Is there a gap in a qubit chain with the moves 001 ↔ 101 ↔ 111 and 010 ↔ 100?

Each site of an infinite chain has the states |0⟩, |1⟩, and H = Σhᵢ, where hᵢ acts on 3 consecutive sites as P₁ + P₂ + P₃, with orthogonal projectors on
P₁: 2|001⟩ − 3|101⟩ + |111⟩
P₂: 2|010⟩ − |100⟩
P₃: |011⟩
Bound Δ, the infimum of the positive spectrum over all finite defects and domain walls between zero-energy states.

All bounds are rounded outwards (lower ones down, upper ones up). The percentage width comes from the printed bounds, as does the percentage after “at least”, which is rounded down.

Up to period 3, the repeating pattern on which no term acts is 0.

Upper bounds. H maps a finite defect in such patterns only to other shapes and positions of it, and any positive level among these is at least Δ (z is the Bloch phase per step, tried at ±1). A search of hundreds of defects for low levels gave this example:
- …000 10000101 000… reaches more than 1000 shapes. Keeping 3, 10, 40, 200, 1000 of them, always adding the narrowest neighbour (widths up to 8, 8, 8, 9, 11), and minimizing ⟨H²⟩/⟨H⟩, which ignores zero modes, gives Δ ≤ 3.73, 0.401, 0.3760, 0.3715, 0.3712, the last at z = 1.

On 4 sites, h₁+h₂ splits the strings on which it acts into connected classes:
0001 0011 0101 0111 1001 1011 1101 1111: [[20,0,−30,10,0,0,0,0], [0,90,0,0,0,−30,0,10], [−30,0,101,−15,−28,0,0,0], [10,0,−15,75,0,0,0,0], [0,0,−28,0,34,0,−30,10], [0,−30,0,0,0,115,0,−15], [0,0,0,0,−30,0,45,−15], [0,10,0,0,10,−15,−15,10]]/70, eigenvalues 0, 0.0333, 0.203, 0.920, 1, …
0010 0100 1000 1010 1100 1110: [[76,−28,0,−30,0,10], [−28,70,−28,0,0,0], [0,−28,14,0,0,0], [−30,0,0,101,−28,−15], [0,0,0,−28,14,0], [10,0,0,−15,0,5]]/70, characteristic polynomial x²(175x² − 350x + 157)(5x² − 10x + 1), eigenvalues 0 (×2), (5 − 2√5)/5, (35 − 3√14)/35, (35 + 3√14)/35, (5 + 2√5)/5
0110: 1

On 5 sites, h₁+h₂+h₃ has these classes:
the 16 strings connected to 00001: eigenvalues 0.0100, 0.0688, 0.124, 0.260, …
the 15 strings connected to 00010: eigenvalues 0.00124, 0.0130, 0.0620, 0.160, …

Lower bounds. Let εₘ be the least nonzero level of m consecutive terms with open ends. Terms more than 2 apart commute, so their products are ≥ 0, and ‖h‖ ≤ 1. Squaring the block and adding its translates, as Knabe did, then gives Δ ≥ (mεₘ − 2²)/(m − 2), which no length below makes positive. More flexibly, a semidefinite program makes Σᵢⱼhᵢhⱼ/(m − |i − j|) − γΣhᵢ/m + Y⊗1 − 1⊗Y ≥ 0 on the block, where Y acts on the excited states of m − 1 terms, within each class of strings that they connect. Over all translates Y cancels and only distant products are missing, so H² ≥ γH and Δ ≥ γ.
m | largest matrix | εₘ ≥ | in the class of | unknowns in Y | γ | seconds
3 | 16 | 0.00123 | 00010 | 39 | fails (≈ −0.68) | 0.03
4 | 32 | 0.00169 | 000010 | 256 | 0.236 | 0.07
5 | 64 | 0.00179 | 0000010 | 1024 | 0.306 | 0.6
6 | 128 | 0.00181 | 00000010 | 4096 | 0.3694 | 17
7 | 256 | 0.00181 | 000000010 | – | not run | 0.07

What mattered at m = 5. Each version of that inequality is limited by a worst block state (uncertified), whose products at distance 0, 1, … add up to about the best γ, in units of its energy. With Y = 0 it has 20, 20, 42, 15, 3% of its energy on successive terms, whereas Y forces equal shares.
version | % of its energy in the leading parts of h | products by distance | γ
Y = 0 | P₂: 59, P₁: 27, P₃: 14 | 1.000, −0.682, −0.775, 0.065, 0.003 | none
no products beyond distance 2 | P₃: 49, P₁: 48, P₂: 3 | 1.000, −0.902, 0.070 | 0.167
full | P₃: 49, P₁: 48, P₂: 3 | 1.000, −0.916, 0.092, 0.088, 0.043 | 0.306

So 0.3694 ≤ Δ ≤ 0.3712, a width of 0.48% of the upper bound. The level ε₇ ≤ 0.00182, with 9, 25, 50, 13, 3, <1, ≈0% of its energy on successive terms, lies at least 99% below Δ: the ends put it inside the bulk gap.